Sum-rule bounds on the π polarizability of 3-cyanofuran

3-Cyanofuran, C₅H₃NO, is the planar ring O–CH–C(CN)–CH–CH, numbered 1 to 5 in that order, with C6–N7 on C3. The ring atoms lie on a circle in the yz plane, with z pointing from its centre to O1 and numbers increasing from +z towards +y, and outside bonds are radial. It has O1–C2 = 1.33, C2–C3 = 1.38, C3–C4 = 1.44, C4–C5 = 1.37, C5–O1 = 1.35, C3–C6 = 1.42, C6–N7 = 1.16 and C–H = 1.09 Å. Ĥ is the Coulomb Hamiltonian of 8 π electrons (40 more are frozen) in 7 orbitals: π₁² π₂² π₃² π₄² of Hartree–Fock (RHF) in cc-pVDZ, and the 3 virtual π combinations closest to the STO-3G space. Its rounded integrals define a finite-basis problem, not the continuum one. Energies are in Eh, with totals counted from E(RHF) = −320.377 Eh. The Fock levels are π₁ −0.676 (61% on O1), π₂ −0.514 (40% on C6), π₃ −0.408 (34% on C4), π₄ −0.346 (32% each on C2 and C5), π₅ 0.191 (43% on C2), π₆ 0.261 and π₇ 0.426 (35% on C6). Percentages are uncertified weights of orbitals on atoms and, below, of vectors in excitations i → a of the RHF determinant (only the largest are listed).

ψ is the lowest of 490 ¹A′ states (in Cs). An excited state n, at ω above it, has strength s = |⟨n|Z|ψ⟩|², where Z sums the electrons' coordinates. Bound α_zz = 2Σs/ω, and likewise α_yy, in atomic units, from the sums m_k = Σsωᵏ, which are expectation values in ψ, and a sharp floor under ω. Bounds are rounded outwards. Widths are taken from the printed bounds; other table entries, intermediate steps and diagnostics use unrounded values.

Z takes ψ into 489 excited ¹A′ states, as 36% π₃ → π₅, 23% π₄ → π₆ and 19% π₄ → π₅. The lowest (30% π₃ → π₅) has ω ≥ Δ = 0.303. Both ψ and Δ come from an untimed diagonalization, and are then verified. The sums are m₀ = 5.49969, m₁ = 2.44174, m₂ = 1.12668 and m₃ = 0.548636. Putting every ω at Δ gives Unsöld's α_zz ≤ 2m₀/Δ = 10.999/0.303 ≈ 36.4. The mean is a₁ = m₁/m₀ = 0.44398, so by convexity α_zz ≥ 10.999/0.44398 ≈ 24.7. With the variance b₁² = m₂/m₀ − a₁² ≈ 0.00775, the worst case is a 2×2 matrix with elements a₁, b₁ and a* that has one level at Δ. That needs a* = 0.303 + 0.00775/(0.44398 − 0.303) ≈ 0.358, so α_zz ≤ 10.999/(0.44398 − 0.00775/0.3579) ≈ 26.1. From m₃ the true element is a₂ ≈ 0.6924, and 10.999/(0.44398 − 0.00775/0.6924) ≈ 25.41 is a lower bound again. In general the sums through m_2k fix k Lanczos steps, and α_zz = 2m₀/(a₁ − b₁²/(a₂ − b₂²/…)). As the derivatives of 1/ω alternate in sign, this is too low when cut off after a_k (Gauss), and too high when closed by the a* that puts a pole at Δ (Radau):
k | a_k | b_k | a* | α_zz ≥ | ≤ | width/middle
1 | 0.4440 | 0.08801 | 0.3579 | 24.7 | 26.1 | 5.5%
2 | 0.6924 | 0.2546 | 0.4968 | 25.41 | 25.57 | 0.63%
3 | 1.062 | 0.3744 | 0.5510 | 25.478 | 25.502 | 0.094%
4 | 1.175 | 0.5111 | 0.7218 | 25.4876 | 25.4926 | 0.020%

The 4 steps take 1 ms. At k = 2, Gauss puts the rounded strengths 4.994 at 0.416 and 0.506 at 0.720, and Radau 0.688 at 0.303, 4.660 at 0.451 and 0.151 at 0.880. The uncertified spectrum's main lines are 1.05 at 0.363 (67% π₄ → π₅), 2.86 at 0.419 (40% π₄ → π₆) and 0.595 at 0.462 (70% π₃ → π₆). Radau's pole at Δ gives 18% of its bound, but the real level only 0.016% of α_zz. The upper side has 51% of the unrounded slack. The oscillator strengths sum to 2m₁ = 4.88, against 8 active electrons.

Y takes ψ into 489 excited ¹A′ states, as 28% π₄ → π₆, 23% π₃ → π₅ and 13% π₃ → π₆. The lowest (30% π₃ → π₅) has ω ≥ Δ = 0.303. Here m₀ = 3.329, so α_yy ≤ 6.658/0.303 ≈ 22.0, and then:
k | a_k | b_k | a* | α_yy ≥ | ≤ | width/middle
1 | 0.4626 | 0.09378 | 0.3581 | 14.39 | 15.20 | 5.5%
2 | 0.7717 | 0.3311 | 0.5681 | 14.75 | 14.89 | 0.94%
3 | 1.188 | 0.4147 | 0.5806 | 14.806 | 14.827 | 0.14%

By each table's last row, the difference α_zz − α_yy lies in [10.6606, 10.6866], and its sign is settled at k = 1. At a frequency ν < 0.303, 2/ω becomes 1/(ω − ν) + 1/(ω + ν). At k = 4, the ν² coefficient of α_zz lies in [145.12, 145.75], and α_zz(ν) in:
ν | k = 1 | k = 2 | k = 4
0.091 | [25.8, 27.6] | [26.64, 26.91] | [26.752, 26.765]
0.18 | [29.6, 34.0] | [31.04, 31.99] | [31.329, 31.408]
0.27 | [39.3, 71.9] | [43.1, 54.7] | [44.5, 46.5]